Weighted clusters for the spin-1/2 Heisenberg model on a 1/6-depleted kagome lattice, J = (1, 1, 0.8, −0.5)

Spins 1/2 sit on an infinite kagome lattice with 1/6 of its sites removed. Its 2D cell has five sites (A, B, C1, C2, D), and B(1,0) is B shifted by (1,0) cells. Each cell's eight bonds form four symmetry classes:
class 1, J₁ = 1: A–C1, A–C2 (making three-site paths)
class 2, J₂ = 1: A–B, A–B(1,0) (making chains)
class 3, J₃ = 0.8: B–C1, B–C2(−1,0) (making three-site paths)
class 4, J₄ = −0.5: C1–D(0,−1), C2–D (making three-site paths)
H = Σ J Sᵢ·Sⱼ counts each bond once, with ħ = 1. Bound the ground-state energy per site, e.

Bounds are rounded outwards (lower ones down, upper ones up), and a tiny safety margin can shift even round values. Unless stated otherwise, gaps and percentages come from the printed numbers.

Let c₁, c₂, c₃, c₄ be the means of ⟨S·S⟩ over each class. Then e = 0.4 c₁ + 0.4 c₂ + 0.32 c₃ − 0.2 c₄. Adding angular momenta shows −c₄ ≥ −1/4 on a bond, 2c₁ + 2c₂ ≥ −3/2 on a four-arm star (A, B, C1, C2, B(1,0)) and c₁ + c₂ + c₃ ≥ −3/4 on a triangle (A, B, C1). Multiplying by 0.2, 0.04 and 0.32 and summing gives e ≥ −0.3500.

Any state bounds e from above. These repeat a unit along the given cell vectors, perhaps with commuting or disjoint gates on top, so that interval arithmetic can evaluate them on the infinite lattice.
optimized unit | repeated by | e ≤
five unentangled spins | (1,0) (0,1) | −0.1924
five spins with 8 commuting gates exp(−iθSᶻSᶻ), one a bond, in local axes | (1,0) (0,1) | −0.2804
one 15-site cluster | (3,0) (0,1) | −0.2920
one 15-site cluster joined by one 4-site gate | (3,0) (0,1) | −0.2935

For Anderson's cluster bound, spread one cell's total couplings, 2 for c₁, 2 for c₂, 1.6 for c₃ and −1 for c₄, over the matching terms in a cluster, to make an operator W. Averaged over its symmetry copies, ⟨W⟩ = 5e in the ground state, so e ≥ λ/5 for its lowest eigenvalue λ. The weights can be tuned, and other terms added with weights that cancel over equivalent places, since neither changes that average. These are five of 46 clusters tried with tuned weights, each the best trade-off of bound and simplicity in its size range, except V, picked as a weaker contrast:
I, C1 with its three neighbours and two further sites: C1, A, B, D(0,−1), B(1,0), C2
II, C1 with its three neighbours and four further sites: C1, A, B, D(0,−1), A(−1,0), C2(−1,0), B(1,0), C2
III, B with its four neighbours and six further sites: B, C1, C2(−1,0), A, A(−1,0), C2, C1(−1,0), B(1,0), B(−1,0), D(−1,0), D(0,−1)
IV, B with its four neighbours and eight further sites: B, C1, C2(−1,0), A, A(−1,0), C2, C1(−1,0), B(1,0), B(−1,0), D(−1,0), D(0,−1), D, D(−1,−1)
V, D with its two neighbours and ten further sites: D, C2, C1(0,1), A, A(0,1), B(1,0), B(0,1), B, B(1,1), C1, C2(0,1), A(1,0), A(−1,1)

The table has certified lower bounds on e, with the number of free weights in brackets. The gap is from a row's best bound to the best trial state's energy, relative to that energy's magnitude, 0.2935.
cluster | sites | bonds by class | equal weights | tuned weights | added pair terms | added four-site terms | gap | seconds
I | 6 | 2+2+2+1 | −0.3243 | −0.3189 (3) | −0.3189 (4) | −0.3189 (10) | 8.7% | <0.1
II | 8 | 3+3+3+1 | −0.3346 | −0.3114 (6) | −0.3112 (8) | −0.3079 (20) | 4.9% | 0.2
III | 11 | 4+4+4+2 | −0.3165 | −0.3069 (3) | −0.3068 (4) | −0.3057 (10) | 4.2% | 0.4
IV | 13 | 4+4+4+4 | −0.3093 | −0.3045 (4) | −0.3041 (9) | not run | 3.6% | 2
V | 13 | 4+6+4+2 | −0.4022 | −0.3155 (4) | −0.3152 (6) | not run | 7.4% | 2
On IV, tuned weights close 30% of the gap from −0.3093 and added pair terms 2.5%. The 11 sites of III beat the 13 of V by 0.0095.

Number the sites of IV from 1 to 13. Each row's terms share its weight evenly.
for | terms | equal weight | mean in a ground state of that W | tuned weight
c₁ | 2–4, 3–5 | 1 | −0.449 | 1.15
c₁ | 4–6, 5–7 | 1 | −0.051 | 0.85
c₂ | 1–4, 1–5 | 1 | −0.419 | 1.28
c₂ | 4–8, 5–9 | 1 | −0.055 | 0.72
c₃ | 1–2, 1–3 | 0.8 | 0.152 | 1.06
c₃ | 6–8, 7–9 | 0.8 | −0.611 | 0.54
c₄ | 2–11, 3–10 | −0.5 | 0.206 | −0.64
c₄ | 6–12, 7–13 | −0.5 | 0.204 | −0.36
Equal weights let c₃ be −0.611 on 6–8 but 0.152 on the equivalent 1–2. Tuning gives these two terms the weights 0.27 and 0.53, and both means become −0.195 in a mixture of the tuned W's lowest states. For total Sᶻ = 1/2, 3/2, 5/2, 7/2, 9/2, W's lowest levels are −1.5222, −1.5199, −1.5199, −1.5049, −1.3568, and no other sector goes below the least of them. With these rounded weights, interval Cholesky factorization proves W ≥ −1.5222, so e ≥ −0.3045.

That optimum still tells apart operators that the lattice makes equivalent. Added terms equalize the sets (a) and (b) in turn, each the best of up to four tried, using two of the five further free weights.
set | added terms | mean just before its turn | weight
(a) | S·S on 1–6, 1–7 | 0.032 | 0.066
(a) | S·S on 2–8, 3–9 | −0.009 | −0.066
(b) | S·S on 1–12, 1–13 | 0.036 | −0.039
(b) | S·S on 8–11, 9–10 | 0.074 | 0.039
The eight earlier weights are now 1.151, 0.849, 1.294, 0.706, 1.067, 0.533, −0.622, −0.378. With this rounding, W ≥ −1.5207, so e ≥ −0.3042, a gain of 0.0003. With unrounded weights, the two steps bring 47% and 53% of the gain. The table's −0.3041 comes from a separate certificate, with all nine free weights tuned to seven decimals.

The best lower bound is the table's entry for IV with added pair terms, whose certificate isn't printed. So −0.3041 ≤ e ≤ −0.2935, which is 0.1011 to 0.1117 below the unentangled state's −0.1924. Diagonalizing 20 sites with periods (2,1) (2,−1) gives an uncertified −0.2996.
uncertified mean | optimum of cluster IV | best trial state | difference × coefficient in e
c₁ | −0.3003 | −0.3532 | −0.0212
c₂ | −0.2047 | −0.1218 | 0.0332
c₃ | −0.1893 | −0.2198 | −0.0098
c₄ | 0.2076 | 0.1662 | 0.0083
The last column adds up to 0.0105, which differs from cluster IV's gap of 0.0106 owing to rounding.

Retuning cluster IV, without added terms, at other values of J₄ gives these bounds, beside its uncertified means:
J₄ | e ≥ | c₁ | c₂ | c₃ | c₄
−1.1 | −0.3580 | −0.26 | −0.24 | −0.17 | 0.23
−0.9 | −0.3395 | −0.27 | −0.23 | −0.18 | 0.23
−0.7 | −0.3216 | −0.28 | −0.22 | −0.18 | 0.22
−0.3 | −0.2890 | −0.32 | −0.17 | −0.22 | 0.18
−0.1 | −0.2775 | −0.34 | −0.13 | −0.27 | 0.10
0.3 | −0.3219 | −0.19 | −0.35 | −0.10 | −0.62
Used as a trial state at another J₄, the original ground state has energy e + (0.4 c₄)(J₄ + 0.5), which can't be below that row's bound. Since e ≤ −0.2935, J₄ = −0.1 gives c₄ ≥ (−0.2775 + 0.2935)/0.16 ≥ 0.100.